Critical couplings of the tail 1/r⁴ + 4/r⁵ outside a hard core, from Birman–Schwinger traces

In the continuum in three dimensions, H = −∇² − g v(r) (ħ = 1, mass ½), with v(r) = 1/r⁴ + 4/r⁵ outside a hard core at r = 1, where the wavefunction vanishes. Bound states with ℓ = 0 appear at couplings g₁ < g₂ < …. Bound the first two from the sums Tₙ = Σⱼ gⱼ⁻ⁿ, then repeat for ℓ = 1 and for ℓ = 2.

Bounds are rounded outwards (lower ones down, upper ones up). Percentages come from the printed numbers.

At zero energy the decaying radial function is f/r, with f″ = −g v f and f(∞) = 1. It fits the core when the Jost function D(g) = f(1) vanishes. In f = Σ(−g)ⁿfₙ, with f₀ = 1, the step from v fₙ to fₙ₊₁ turns r^(−p) into r^(2−p)/((p − 2)(p − 1)). With D = Σ(−g)ⁿdₙ:

v f₀ = 1/r⁴ + 4/r⁵
f₁ = 1/(6r²) + 1/(3r³)
d₁ = 1/6 + 1/3 = 1/2 = 0.5
v f₁ = 1/(6r⁶) + 1/r⁷ + 4/(3r⁸)
f₂ = 1/(120r⁴) + 1/(30r⁵) + 2/(63r⁶)
d₂ = 1/120 + 1/30 + 2/63 = 37/504 ≈ 0.07341270
v f₂ = 1/(120r⁸) + 1/(15r⁹) + 52/(315r¹⁰) + 8/(63r¹¹)
f₃ = 1/(5040r⁶) + 1/(840r⁷) + 13/(5670r⁸) + 4/(2835r⁹)
d₃ = 1/5040 + 1/840 + 13/5670 + 4/2835 = 11/2160 ≈ 0.005092593
v f₃ = 1/(5040r¹⁰) + 1/(504r¹¹) + 4/(567r¹²) + 2/(189r¹³) + 16/(2835r¹⁴)
f₄ = 1/(362880r⁸) + 1/(45360r⁹) + 2/(31185r¹⁰) + 1/(12474r¹¹) + 4/(110565r¹²)
d₄ = 1/362880 + 1/45360 + 2/31185 + 1/12474 + 4/110565 = 31957/155675520 ≈ 0.0002052795
d₅ = 8413/1556755200, d₆ ≈ 1.001789×10⁻⁷

Decimals are shown rounded, and later steps use unrounded values. D is the determinant Π(1 − g/gⱼ) of a positive kernel, so T₁ = d₁, T₂ = d₁T₁ − 2d₂, and so on by Newton's identities:

T₂ = 1/4 − 37/252 = 13/126 ≈ 0.10317460
T₃ = 13/252 − 37/1008 + 11/720 = 19/630 ≈ 0.030158730
T₄ = 19/1260 − 481/63504 + 11/4320 − 31957/38918880 = 157163/17027010 ≈ 0.0092302172
T₅ ≈ 0.0028508822, T₆ ≈ 0.00088233347

Positivity means Tₙ^(−1/n) < g₁ < Tₙ₋₁/Tₙ. By Bonferroni's inequalities, the first zero of D cut off at order n is a lower bound for odd n and an upper one for even n. A validated node count gives 3.2290542 < g₁ < 3.2290543, and brackets give each printed bound's relative error, from the middle of that interval.

n | Tₙ^(−1/n) | Tₙ₋₁/Tₙ | zero at order n
1 | 2.00 (38%) | none | 2.00 (38%)
2 | 3.11 (3.7%) | 4.85 (50%) | none
3 | 3.212 (0.53%) | 3.43 (6.2%) | 3.11 (3.7%)
4 | 3.2262 (0.088%) | 3.268 (1.2%) | 3.241 (0.37%)
5 | 3.22852 (0.017%) | 3.2377 (0.27%) | 3.22837 (0.021%)
6 | 3.22894 (0.0035%) | 3.2311 (0.063%) | 3.229085 (0.00095%)

Four traces also define a 2×2 Ritz problem, (T₁ − gT₂)(T₃ − gT₄) = (T₂ − gT₃)², or g² − (504000/14339)g + 114345/1103 = 0. Its roots G₁ ≈ 3.24986 and G₂ ≈ 31.899 give g₁ ≤ 3.250, 1.9 times closer than T₃/T₄, and g₂ ≤ 31.9. Taking G₂⁻⁴ ≈ 9.658×10⁻⁷ out of T₄ raises that trace's bound from 3.226242 to g₁ ≥ 3.226326, which removes 3.0% of its error. Taking G₁⁻² ≈ 0.094683 out of T₂ gives g₂ ≥ 10.8, which is 20% below the node count's g₂ ≈ 13.422.

For ℓ = 1, the divisor is (p − 2)(p + 1):
v f₀ = 1/r⁴ + 4/r⁵
f₁ = 1/(10r²) + 2/(9r³)
d₁ = 1/10 + 2/9 = 29/90 ≈ 0.3222222
v f₁ = 1/(10r⁶) + 28/(45r⁷) + 8/(9r⁸)
f₂ = 1/(280r⁴) + 7/(450r⁵) + 4/(243r⁶)
d₂ = 1/280 + 7/450 + 4/243 = 12107/340200 ≈ 0.03558789
v f₂ = 1/(280r⁸) + 47/(1575r⁹) + 478/(6075r¹⁰) + 16/(243r¹¹)
f₃ = 1/(15120r⁶) + 47/(110250r⁷) + 239/(267300r⁸) + 4/(6561r⁹)
d₃ = 1/15120 + 47/110250 + 239/267300 + 4/6561 ≈ 0.001996231
d₄ ≈ 0.00006787428
T₂ = 841/8100 − 12107/170100 = 2777/85050 ≈ 0.03265138
T₃ = 80533/7654500 − 351103/30618000 + 14118859/2357586000 = 2972023/589396500 ≈ 0.005042485
T₄ ≈ 0.0016248007 − 0.0011619938 + 0.0006432300 − 0.0002714971 ≈ 0.0008345398
Then g² − 57.21756g + 306.5969 = 0, so 5.883 ≤ g₁ ≤ 5.985 and, from T₂, 14.5 ≤ g₂ ≤ 51.3.

For ℓ = 2, the divisor is (p − 2)(p + 3):
v f₀ = 1/r⁴ + 4/r⁵
f₁ = 1/(14r²) + 1/(6r³)
d₁ = 1/14 + 1/6 = 5/21 ≈ 0.2380952
v f₁ = 1/(14r⁶) + 19/(42r⁷) + 2/(3r⁸)
f₂ = 1/(504r⁴) + 19/(2100r⁵) + 1/(99r⁶)
d₂ = 1/504 + 19/2100 + 1/99 = 2929/138600 ≈ 0.02113276
v f₂ = 1/(504r⁸) + 107/(6300r⁹) + 802/(17325r¹⁰) + 4/(99r¹¹)
f₃ = 1/(33264r⁶) + 107/(529200r⁷) + 401/(900900r⁸) + 2/(6237r⁹)
d₃ = 1/33264 + 107/529200 + 401/900900 + 2/6237 = 11329/11351340 ≈ 0.0009980320
d₄ ≈ 0.00002943302
T₂ = 25/441 − 2929/69300 = 6997/485100 ≈ 0.01442383
T₃ = 6997/2037420 − 2929/582120 + 11329/3783780 = 8221/5885880 ≈ 0.001396733
T₄ ≈ 0.00033255536 − 0.00030481528 + 0.00023762665 − 0.00011773209 ≈ 0.0001476346
Then g² − 84.01607g + 697.1544 = 0, so 9.072 ≤ g₁ ≤ 9.34 and, from T₂, 18.4 ≤ g₂ ≤ 74.7.

In these two cases node counts give g₁ ≈ 5.8982 and 9.1153, and g₂ ≈ 18.953 and 24.993, so g₂/g₁ goes from 4.16 to 3.21 and 2.74. Bargmann's 1/T₁ now falls short of g₁ by 47% and 54%, and T₂^(−1/2) by 6.2% and 8.7%. Since 9.34 < 10.8, the first ℓ = 2 level binds before the second ℓ = 0 level.